Ground-state phase diagram of the Ising model on the hexagonal lattice of chains

The infinite hexagonal lattice of chains consists of the integer points (x, y, z), with metric R² = 3x² + 3xy + 3y² + 2z². Each site has a spin σ = ±1, and H = Σ J σᵢσⱼ + Σ Y σᵢσⱼσₖσₗ, counting each pair once, with couplings labelled by symmetry class. Y acts on every image of the tetrahedron (0,0,0), (1,0,0), (0,1,0), (0,0,1) (12 per site).

class | R² | example | pairs per site
1 | 2 | (0,0,0) to (0,0,1) | 1
2 | 3 | (0,0,0) to (1,0,0) | 3

Bound the ground-state energy per site, E₀, for all real J₁, J₂ and Y.

With spatial averages C = ⟨σᵢσⱼ⟩ and U = ⟨σᵢσⱼσₖσₗ⟩, the energy per site is E = J₁C₁ + 3J₂C₂ + 12YU. An inequality that holds in every state of a small cluster can be averaged over all the cluster's symmetry images. That makes it a linear constraint on these moments in any configuration, periodic or not. Below, a, b, c, … are the values on a cluster's sites, in order, and brackets give the classes of their pairs.

On the equilateral triangle a (0,0,0), b (1,0,0), c (0,1,0) [all pairs in class 2], ⟨(a+b+c)²⟩ = 3 + 6C₂ ≥ 1, as the sum is odd, so L₁ = 1 + 3C₂ ≥ 0.
On the tetrahedron a (0,0,0), b (1,0,0), c (0,1,0), d (0,0,1), add these lines, whose means follow the arrows:
  −ad → −C₁
  −bc → −C₂
  abcd → U
Over 2⁴ states the least sum is −1, so L₂ = 1 − C₁ − C₂ + U ≥ 0.
On the sites of L₂, add:
  −ad → −C₁
  bc → C₂
  −abcd → −U
Over 2⁴ states the least sum is −1, so L₃ = 1 − C₁ + C₂ − U ≥ 0.
On the sites of L₂, add:
  ad → C₁
  −bc → −C₂
  −abcd → −U
Over 2⁴ states the least sum is −1, so L₄ = 1 + C₁ − C₂ − U ≥ 0.
On the sites of L₂, add:
  ad → C₁
  bc → C₂
  abcd → U
Over 2⁴ states the least sum is −1, so L₅ = 1 + C₁ + C₂ + U ≥ 0.
On a (0,0,0), b (1,0,0), c (0,1,0), d (0,0,1), e (1,0,1), add:
  de → C₂
  −(abcd + abce) → −2U
Over 2⁵ states the least sum is −1, so L₆ = 1 + C₂ − 2U ≥ 0.
On the sites of L₆, add:
  de → C₂
  abcd + abce → 2U
Over 2⁵ states the least sum is −1, so L₇ = 1 + C₂ + 2U ≥ 0.

These enclose a polytope with 6 vertices. As E is linear, its least value at a vertex bounds E₀ from below.

vertex | k with Lₖ = 0 | C₁ | C₂ | U | E
I | 2, 3, 4, 6 | 1 | 1 | 1 | J₁ + 3J₂ + 12Y
II | 1, 2, 3, 7 | 1 | −1/3 | −1/3 | J₁ − J₂ − 4Y
III | 2, 4, 5, 7 | −1 | 1 | −1 | 3J₂ − J₁ − 12Y
IV | 1, 4, 5, 6 | −1 | −1/3 | 1/3 | 4Y − J₁ − J₂
V | 1, 5, 7 | −1/3 | −1/3 | −1/3 | (−J₁ − 3J₂ − 12Y)/3
VI | 1, 3, 6 | 1/3 | −1/3 | 1/3 | (J₁ − 3J₂ + 12Y)/3

Periodic structures realize these:
I: σ = +1 everywhere.
II: σ = −1 only where y ≡ 0 mod 2 (2-site cell).
III: σ = −1 only where z ≡ 0 mod 2 (2-site cell).
IV: σ = −1 only where y + z ≡ 0 mod 2 (2-site cell).
V: σ = +1 only where x − y − z ≡ 0 mod 3 (3-site cell).
VI: σ = −1 only where 2x − 2y + 3z ≡ 0, 1, 4 mod 6 (6-site cell).

As all 6 are realized, the bound is always exact. A realized vertex is a ground state wherever no adjacent vertex (in brackets) is lower:
I: J₂ + 4Y ≤ 0 (II), J₁ + 12Y ≤ 0 (III), J₁ + 2J₂ + 4Y ≤ 0 (IV), J₁ + 6J₂ + 12Y ≤ 0 (VI).
II: J₂ + 4Y ≥ 0 (I), 2J₂ ≥ J₁ + 4Y (III), J₁ ≤ 0 (V), 12Y ≥ J₁ (VI).
III: J₁ + 12Y ≥ 0 (I), J₁ + 4Y ≥ 2J₂ (II), 4Y ≥ J₂ (IV), J₁ + 12Y ≥ 6J₂ (V).
IV: J₁ + 2J₂ + 4Y ≥ 0 (I), J₂ ≥ 4Y (III), J₁ ≥ 12Y (V), J₁ ≥ 0 (VI).
V: J₁ ≥ 0 (II), 6J₂ ≥ J₁ + 12Y (III), 12Y ≥ J₁ (IV).
VI: J₁ + 6J₂ + 12Y ≥ 0 (I), J₁ ≥ 12Y (II), J₁ ≤ 0 (IV).

The last table starts from the box in which each moment has its own range, and admits the Lₖ by cluster size. It counts the region's vertices and those that a structure realizes. The searches whose results were kept took 2 s.

inequalities | vertices | realized | relative volume
none | 8 | 2 | 5.06
up to 3 sites | 8 | 2 | 3.38
up to 4 sites | 6 | 4 | 1.25
up to 5 sites | 6 | 6 | 1.00